Boundary terms in a cluster bound for the Hubbard model on a chain with four-rings and five sites per cell at n = 1

Spin-½ electrons move on an infinite one-dimensional lattice with sites A, B, C, D and E in each cell. Each cell's bonds, with the far end's cell offset in brackets, are of four types:
  α: A–D, B–E(1)
  β: A–E, B–D(1)
  γ: B–E, A–D(1)
  δ: C–D, C–E
Coordination numbers are 3 for A and B, 2 for C, and 4 for D and E.

  H = −Σ_bonds t T_ij + Σ_sites (U/2) q_i²,

with T_ij = Σ_σ (c†_iσ c_jσ + h.c.) and q_i = n_i − 1. Here t = 1 and U = 4. There is n = 1 electron per site, and e is the ground-state energy per site.

Take the clusters I = A0 C0 D0 E0 and II = A0 B0 E0 D1, with sites numbered 1 to 4 in that order. Sites are named by position, so B1 is site B of cell 1. Which equalities between the means of equivalent operators raise their lower bound on e most, starting from equal weights?

Bounds are rounded outwards (lower ones down, upper ones up). Gaps and percentages come from the printed numbers.

Averaging a ground state over the lattice's symmetries keeps its energy and gives equivalent terms equal means. The equivalent sites are A ~ B and D ~ E. So if a cluster operator h has the same total coefficient, for each type of term, as one cell of H, then 5e = ⟨h⟩, which is at least the lowest level λ of h over all sectors of particle number and Sᶻ. Particle–hole symmetry makes a chemical potential unnecessary. A cluster's means refer to the lowest state of h, or to a mixture if there are several. Cluster I has the bonds α 13, β 14, δ 23 24. Cluster II has the bonds β 13 24, γ 14 23. Equal weights on all their symmetric copies give
  h on I = −2 T_13 − (T_14 + T_23 + T_24) + 2(q_1² + q_2²) + (4/3)(q_3² + q_4²),
  h on II = −0.5(T_13 + T_24) − (T_14 + T_23) + (q_1² + q_2²) + (2/3)(q_3² + q_4²),
and, adding the two λ, e ≥ −1.2878. The largest sector has 36 states. Some of the means that should agree are (uncertified)
  q_3² in I 0.299, q_4² in I 0.151, q_3² in II 0.298;
  T_14 in I 0.239, T_13 in II 0.057;
  T_23 in I 0.214, T_24 in I 1.287.

Upper bounds come from trial states. Uncorrelated sites, filled at random so as to minimize just the on-site terms, have energy 0. A Hartree–Fock state (local spins up to 0.42, a net spin of 0.10 per site) gives e ≤ −0.6473. Matrix-product states of bond dimension 16, 40 and 100 give e ≤ −0.6912, −0.7063 and −0.7086, the last with Sᶻ = 1/2 per cell. A gap is the distance from a lower bound to −0.7086, relative to the energy 0.7086 gained over the uncorrelated sites.

If operators F and G are equivalent in the lattice, a multiple of F − G may be added to h, and the best one forces ⟨F⟩ = ⟨G⟩. Below, operators are averaged over the permutations generated by (1 2)(3 4) in II. We write S_i for the spin at i, P_ij = c†_i↑ c†_i↓ c_j↓ c_j↑ + h.c., X_ij = Σ_σ (c†_iσ c_jσ + h.c.)(n_i,−σ − ½) and Y_ij = Σ_σ (c†_iσ c_jσ + h.c.)(n_i,−σ − n_j,−σ)². For the five types of operator whose means disagree most, among simple ones on up to three orbitals, imposing just the most violated relation gives
  Y_24 in I − Y_23 in I, with mean 1.104: e ≥ −1.2475;
  T_24 in I − T_23 in I, with mean 1.073: e ≥ −1.2556;
  S_2·S_3 in I − S_2·S_4 in I, with mean 0.516: e ≥ −1.2369;
  q_3² T_24 in I − q_4² T_23 in I, with mean 0.422: e ≥ −1.2452;
  T_14 in I − T_13 in II, with mean 0.182: e ≥ −1.2842.
Each step below makes such trials and keeps the best, reoptimizing all coefficients. An arrow is a translation, and ~ another symmetry.
step | F | G | their sites | ⟨F⟩, ⟨G⟩ before | both after | lower bound | its rise as a share of the starting gap
1 | S_2·S_3 in I | S_2·S_4 in I | C0 D0 ~ C0 E0 | −0.095, −0.611 | −0.165 | −1.2369 | 8.8%
2 | q_3² in I | q_4² in I | D0 ~ E0 | 0.309, 0.126 | 0.214 | −1.2160 | 3.6%
3 | T_14 in I | T_13 in II | A0 E0 → A0 E0 | 0.789, 0.057 | 0.164 | −1.1814 | 6.0%
4 | T_24 in I | T_23 in I | C0 E0 ~ C0 D0 | 1.153, 0.529 | 0.759 | −1.1596 | 3.8%
5 | X_43 in I | X_34 in I | E0 D0 ~ D0 E0 | 0.090, 0.032 | 0.050 | −1.1574 | 0.4%
6 | q_1² in II | q_1² in I | A0 → A0 | 0.280, 0.234 | 0.260 | −1.1554 | 0.3%
7 | q_4² in I | q_3² in II | E0 → E0 | 0.288, 0.260 | 0.270 | −1.1519 | 0.6%
8 | Y_24 in I | Y_23 in I | C0 E0 ~ C0 D0 | 0.566, 0.502 | 0.495 | −1.1500 | 0.3%
9 | Y_13 in II | Y_14 in I | A0 E0 → A0 E0 | 0.216, 0.159 | 0.186 | −1.1483 | 0.3%
10 | P_14 in I | P_13 in II | A0 E0 → A0 E0 | 0.011, 0.002 | 0.006 | −1.1479 | 0.1%
11 | q_1 q_3 in II | q_1 q_4 in I | A0 E0 → A0 E0 | −0.001, −0.011 | −0.006 | −1.1477 | 0.03%
12 | q_4² S_2·S_3 in I | q_3² S_2·S_4 in I | E0 C0 D0 ~ D0 C0 E0 | −0.039, −0.044 | −0.043 | −1.1477 | 0%

Steps 1, 5, 8, 9, 10, 11 and 12 bring in operators that h did not contain. Rounded to three decimals, the final certificate adds to h
  0.302(S_2·S_3 in I − S_2·S_4 in I) + 2.593(q_3² in I − q_4² in I) + 0.747(T_14 in I − T_13 in II) + 0.11(T_24 in I − T_23 in I) + 0.333(X_43 in I − X_34 in I) + 1.675(q_1² in II − q_1² in I) + 1.523(q_4² in I − q_3² in II) + 0.289(Y_24 in I − Y_23 in I) + 0.322(Y_13 in II − Y_14 in I) + 0.408(P_14 in I − P_13 in II) + 0.204(q_1 q_3 in II − q_1 q_4 in I) + 0.154(q_4² S_2·S_3 in I − q_3² S_2·S_4 in I).
With 0, 1, 2, … electrons the lowest levels are about 6.31, 1.16, −2.33, −3.048, −3.048, −3.048, −2.33, 1.16, 6.31 on I; 3.69, 0.61, −1.95, −2.675, −2.690, −2.675, −1.95, 0.61, 3.69 on II. The proved minima give e ≥ [−3.0483 − 2.6901]/5 ≥ −1.1477.

Optimizing the weights of H's terms imposes 5 relations and gives −1.1640. Whole families add to that:
family | more relations | lower bound | share of that gap closed
+ S_i·S_j | 2 | −1.1533 | 2.3%
+ Y_ij | 2 | −1.1550 | 2.0%
+ q_k² S_i·S_j | 1 | −1.1553 | 1.9%
+ q_i² q_j² | 2 | −1.1637 | 0.1%
+ the families on up to two orbitals together | 11 | −1.1477 | 3.6%
+ the families on up to three orbitals together | 13 | −1.1475 | 3.6%
The single families' largest mismatches at the optimized weights are S_2·S_3 in I −0.180 against S_2·S_4 in I −0.456; Y_24 in I 0.677 against Y_23 in I 0.524; q_4² S_2·S_3 in I −0.045 against q_3² S_2·S_4 in I −0.118; q_2² q_4² in I 0.070 against q_2² q_3² in I 0.063.
The families X_ij, P_ij, q_i q_j and q_k² T_ij, with six relations in all, gain next to nothing alone and have no row. The last row took 0.1 s from a warm start, and the twelve chosen relations reach 99.9% of its gain over their starting point.

The gap 0.4389 of the best bound splits among the terms of H by the difference of their uncertified means:
term | coefficient per site | mean in the bound | in the best trial state | part of the gap
q_i² on A and B | 0.8 | 0.2698 | 0.2018 | −0.054
q_i² on C | 0.4 | 0.1517 | 0.1531 | 0.001
q_i² on D and E | 0.8 | 0.2703 | 0.2519 | −0.015
T_ij on α bonds | −0.4 | 1.5429 | 0.6742 | 0.347
T_ij on β bonds | −0.4 | 0.1821 | 0.5280 | −0.138
T_ij on γ bonds | −0.4 | 1.6836 | 0.8941 | 0.316
T_ij on δ bonds | −0.4 | 0.6920 | 0.7359 | −0.018

Result: −1.1475 ≤ e ≤ −0.7086, a gap of 62%. The lower bound comes from adding the families on up to three orbitals together, by a separate certificate that is not shown. The best mean-field energy found, −0.6473, is too high by 0.0613 to 0.5002.